Moment hierarchy for a compass-type model on the rhombus-decorated triangular lattice, K = (1, 1)

Spins 1/2 with Pauli matrices σ = (X, Y, Z) sit on the infinite triangular lattice with every bond replaced by two paths of two bonds. Its 2D cell has seven sites (A, B1 to B4, C1, C2), and B2(0,1) is B2 shifted by (0,1) cells. Each cell's twelve bonds form two symmetry classes:
class 1, K₁ = 1: x-bonds A–B1, A–B2(0,1), A–B3, A–B4; y-bonds A–B1(−1,1), A–B2, A–B3(1,−1), A–B4(0,1) (making a connected net)
class 2, K₂ = 1: x-bonds A–C1(−1,0), A–C2; y-bonds A–C1, A–C2(−1,0) (making one-dimensional strands)
H = Σ K σᵞᵢσᵞⱼ counts each bond once. Here γ is the bond's own axis. Bound the ground-state energy per site, e.

Bounds and proved ranges are rounded outwards (lower ends down, upper ends up). Gaps and percentages come from the printed numbers.

Let k₁, k₂ be the means of ⟨σᵞσᵞ⟩ over each class. Then e = (8/7)k₁ + (4/7)k₂. A symmetry that permutes the bonds' axes permutes X, Y and Z with them, by a rotation that includes time reversal if the permutation is odd. Squares give a first bound. Products are symmetrized, so that anticommuting strings cancel, and a string outside H is bounded by ±1.
Call B1 site 0 and A, A(1,−1) sites 1 to 2, with T₁ = X₀X₁+Y₀Y₂. For V = 1.4 + T₁,
  0 ≤ V² = 1.96 + 2.8 T₁ + T₁².
On average T₁ = 2k₁ and T₁² = 2, so 5.6 k₁ ≥ −3.96.
Call C1 site 0 and A(1,0), A sites 1 to 2, with T₁ = X₀X₁+Y₀Y₂. For V = 1.4 + T₁,
  0 ≤ V² = 1.96 + 2.8 T₁ + T₁².
On average T₁ = 2k₂ and T₁² = 2, so 5.6 k₂ ≥ −3.96.
Multiplying by 10/49 and 5/49 and adding gives e ≥ −1.2123.

Any state bounds e from above. These repeat a unit along the given cell vectors, perhaps with commuting or disjoint gates on top, so that interval arithmetic can evaluate them on the infinite lattice.
optimized unit | repeated by | e ≤
seven unentangled spins | (1,0) (0,1) | −0.8571
seven spins with 12 commuting gates exp(−iθSᶻSᶻ), one a bond, in local axes | (1,0) (0,1) | −0.9200
one 16-site, one 11-site and one 1-site cluster | (2,−2) (1,1) | −0.8960
one 16-site, one 11-site and one 1-site cluster joined by four 4-site gates | (2,−2) (1,1) | −0.9200

The matrix ⟨P†Q⟩ over any list of operators is positive semidefinite in every state. A ground state averaged over symmetries keeps its energy, so entries can be equated under translations and 8 point operations, and many vanish or coincide by spin symmetries and time reversal. Optimizing over the remaining entries, or moments, is a semidefinite program, whose dual certificate is verified in interval arithmetic. Lists are centred on A, B1 and C1, with 1 included, and reach is the sum of an operator's sites' distances from the centre, in bonds. For example, with A, B1, B2, C2 as sites 0 to 3, the matrix's real part includes
P \ Q | X₀ | X₁ | X₃ | iZ₀Y₂
X₀ | 1 | k₁ | k₂ | k₁
X₁ | k₁ | 1 | ⟨X₁X₃⟩ | 0
X₃ | k₂ | ⟨X₁X₃⟩ | 1 | 0
iZ₀Y₂ | k₁ | 0 | 0 | 1

rung | operators added (how many at each centre) | moments | e ≥ | relative gap to −0.9200 | uncertified k₁, k₂ | seconds
1 | X, Y, Z to reach 1 (39+9+9); H's own bond strings to reach 1 (12+2+2) | 8 | −1.2122 | 32% | −0.71, −0.71 | <0.1
2 | X, Y, Z to reach 6 (543+606+606); H's own bond strings to reach 7 (120+120+120) | 428 | −1.2122 | 32% | −0.71, −0.71 | 1
3 | other Pauli strings on bonds to reach 11 (2304+2304+2304) | 446 | −1.0406 | 13% | −0.61, −0.61 | 1
4 | products of spins two steps apart to reach 2 (648+198+198) | 1197 | −0.9675 | 5.2% | −0.56, −0.56 | 2
5 | three-spin products to reach 3 (2106+621+621) | 1197 | −0.9622 | 4.6% | −0.56, −0.56 | 4
6 | products of spins two steps apart to reach 6 (4536+3078+3078); three-spin products to reach 4 (2268+648+648) | 3817 | −0.9519 | 3.5% | −0.56, −0.56 | 57
Three-spin products live on connected triples.

Starting from rung 5's −0.9622, each group of operators is either dropped or extended by one shell, and the extensions' gains were used to choose rung 6:
operators | e ≥ if dropped | next reach (how many) | moments | e ≥ if extended
X, Y, Z | −0.9630 | not run | – | –
H's own bond strings | −0.9627 | 9 (228+164+164) | 1789 | −0.9622
other Pauli strings on bonds | −0.9624 | not run | – | –
products of spins two steps apart | −0.9777 | 4 (1782+1350+1350) | 2103 | −0.9542
three-spin products | −0.9675 | 4 (2268+648+648) | 1565 | −0.9618
Dropping products of spins two steps apart costs most, 0.0155 or 37% of that rung's gap. Of the extensions that were run, that of products of spins two steps apart gains most, 0.008 or 19% of that rung's gap. Adding other Pauli strings on bonds gained 0.1716 at first, but only 0.0002 of that is lost by dropping them now.

Rung 6 raises the −1.2123 worked out above to −0.9519, with a separate certificate that isn't printed. So −0.9519 ≤ e ≤ −0.9200, which is 0.0629 to 0.0948 below the unentangled state's −0.8571. Minimizing and maximizing a mean under rung 5 and e ≤ −0.9200 bounds it too.
symmetry-averaged mean | rung 6, uncertified | best trial state | proved range
k₁ | −0.555 | −0.537 | −0.579 to −0.503
k₂ | −0.555 | −0.537 | −0.604 to −0.453

At other values of K₂, rung 5 and a state with commuting gates, its repeating unit and angles chosen afresh for each row, give these bounds, beside the rung's uncertified means:
K₂ | e ≥ | e ≤ | relative gap | k₁ | k₂
0.25 | −0.7290 | −0.6982 | 4.4% | −0.57 | −0.51
0.5 | −0.8046 | −0.7699 | 4.5% | −0.57 | −0.54
0.75 | −0.8827 | −0.8441 | 4.6% | −0.57 | −0.55
1.25 | −1.0430 | −0.9973 | 4.6% | −0.56 | −0.57
1.5 | −1.1245 | −1.0755 | 4.6% | −0.55 | −0.57
2 | −1.2893 | −1.2341 | 4.5% | −0.55 | −0.58